Smearing bounds for an electron gas in two bands

Point charges Z fill space on a rigid background of charge density −3/(4πr_s³), with Coulomb forces, in Hartree units. We bound the ground-state energy per particle, ε, at r_s = 0.15, 1, 4 and 40.

Species | Fixed share | Z | Mass | Statistics
A | 0.6 | 1 | 1 | Fermi, two flavours
B | 0.4 | 1 | 8 | Fermi, two flavours

Bounds are rounded outwards (lower ones down, upper ones up) unless marked ≈ or "about", and each species' trial energy is rounded up. Gaps come from the printed numbers.

Following Lieb and Narnhofer, smear each charge over a radius R, with a share Q(y) of it within yR. By Newton's theorem that lowers the repulsion, and with the self-energies Z²α/R added the electrostatic energy is positive. Here α = (1 + ∫₀¹Q²/y² dy)/2. The background costs ZβR²/(2r_s³) more, with β = ∫₀¹y² dQ. The best R = r_s∛(Zα/β) bounds the potential energy by −cZ^(5/3)/r_s, where c = (3/2)∛(α²β).

(a) The density ∝ (1 + 2y)/y² has Q = (1/2)y + (1/2)y², so Q²/y² = 1/4 + (1/2)y + (1/4)y². Then 2α = 1 + 1/4 + 1/4 + 1/12 = 19/12, and β = 1/6 + 1/4 = 5/12. So ∛(α/β) = 1.239 and c ≤ 0.9588.

(b) The density ∝ (1 + 5y³)(1 − y)/y has Q = (3/2)y² − y³ + 3y⁵ − (5/2)y⁶, so Q²/y² = (9/4)y² − 3y³ + y⁴ + 9y⁵ − (27/2)y⁶ + 5y⁷ + 9y⁸ − 15y⁹ + (25/4)y¹⁰. Then 2α = 1 + 3/4 − 3/4 + 1/5 + 3/2 − 27/14 + 5/8 + 1 − 3/2 + 25/44 = 4511/3080, and β = 3/4 − 3/5 + 15/7 − 15/8 = 117/280. So ∛(α/β) = 1.206 and c ≤ 0.9111.

(c) The density ∝ y(1 + y)(1 − y⁵) has Q = (45/43)y⁴ + (36/43)y⁵ − (20/43)y⁹ − (18/43)y¹⁰, so Q²/y² = (2025/1849)y⁶ + (3240/1849)y⁷ + (1296/1849)y⁸ − (1800/1849)y¹¹ − (3060/1849)y¹² − (1296/1849)y¹³ + (400/1849)y¹⁶ + (720/1849)y¹⁷ + (324/1849)y¹⁸. Then 2α = 1 + 2025/12943 + 405/1849 + 144/1849 − 150/1849 − 3060/24037 − 648/12943 + 400/31433 + 40/1849 + 324/35131 = 67307375/54347657, and β = 30/43 + 180/301 − 180/473 − 15/43 = 1875/3311. So ∛(α/β) = 1.030 and c ≤ 0.9016.

The uniform ball has α = β = 3/5 and c = 9/10, the best of these. Ideal Fermi seas bound the kinetic energy by (0.6 × 0.78604 + 0.4 × 0.074982)/r_s² ≈ 0.50162/r_s². From above, fermions take the best of a Fermi sea, a polarized one and a polarized determinant of Gaussians on a bcc lattice. The species are either mixed but independent, or apart in neutral domains, and the table has each one's energy per particle.

r_s | 0.15 | 1 | 4 | 40
ε ≥, (a) | 15.902 | −0.4572 | −0.2084 | −0.02366
ε ≥, (b) | 16.220 | −0.4095 | −0.1965 | −0.02247
ε ≥, (c) | 16.283 | −0.4000 | −0.1941 | −0.02223
ε ≥, uniform balls | 16.294 | −0.3984 | −0.1937 | −0.02219
A mixed | 32.359 (sea) | 0.3997 (sea) | −0.0474 (sea) | −0.01429 (crystal)
B mixed | 1.083 (sea) | −0.3275 (crystal) | −0.1231 (crystal) | −0.01517 (crystal)
ε ≤, mixed | 19.849 | 0.1089 | −0.0776 | −0.01464
A apart | 46.055 (sea) | 0.6468 (sea) | −0.0454 (sea) | −0.01646 (crystal)
B apart | 3.085 (sea) | −0.3662 (crystal) | −0.1577 (crystal) | −0.02029 (crystal)
ε ≤, apart | 28.867 | 0.2416 | −0.0903 | −0.01799
best gap/(0.9/r_s) | 59% | 56% | 46% | 19%

With each species in its own neutral domain, the kinetic bound becomes about 0.71822/r_s², so ε ≥ 25.920 at r_s = 0.15. That exceeds the upper bound, so there they don't separate in that way.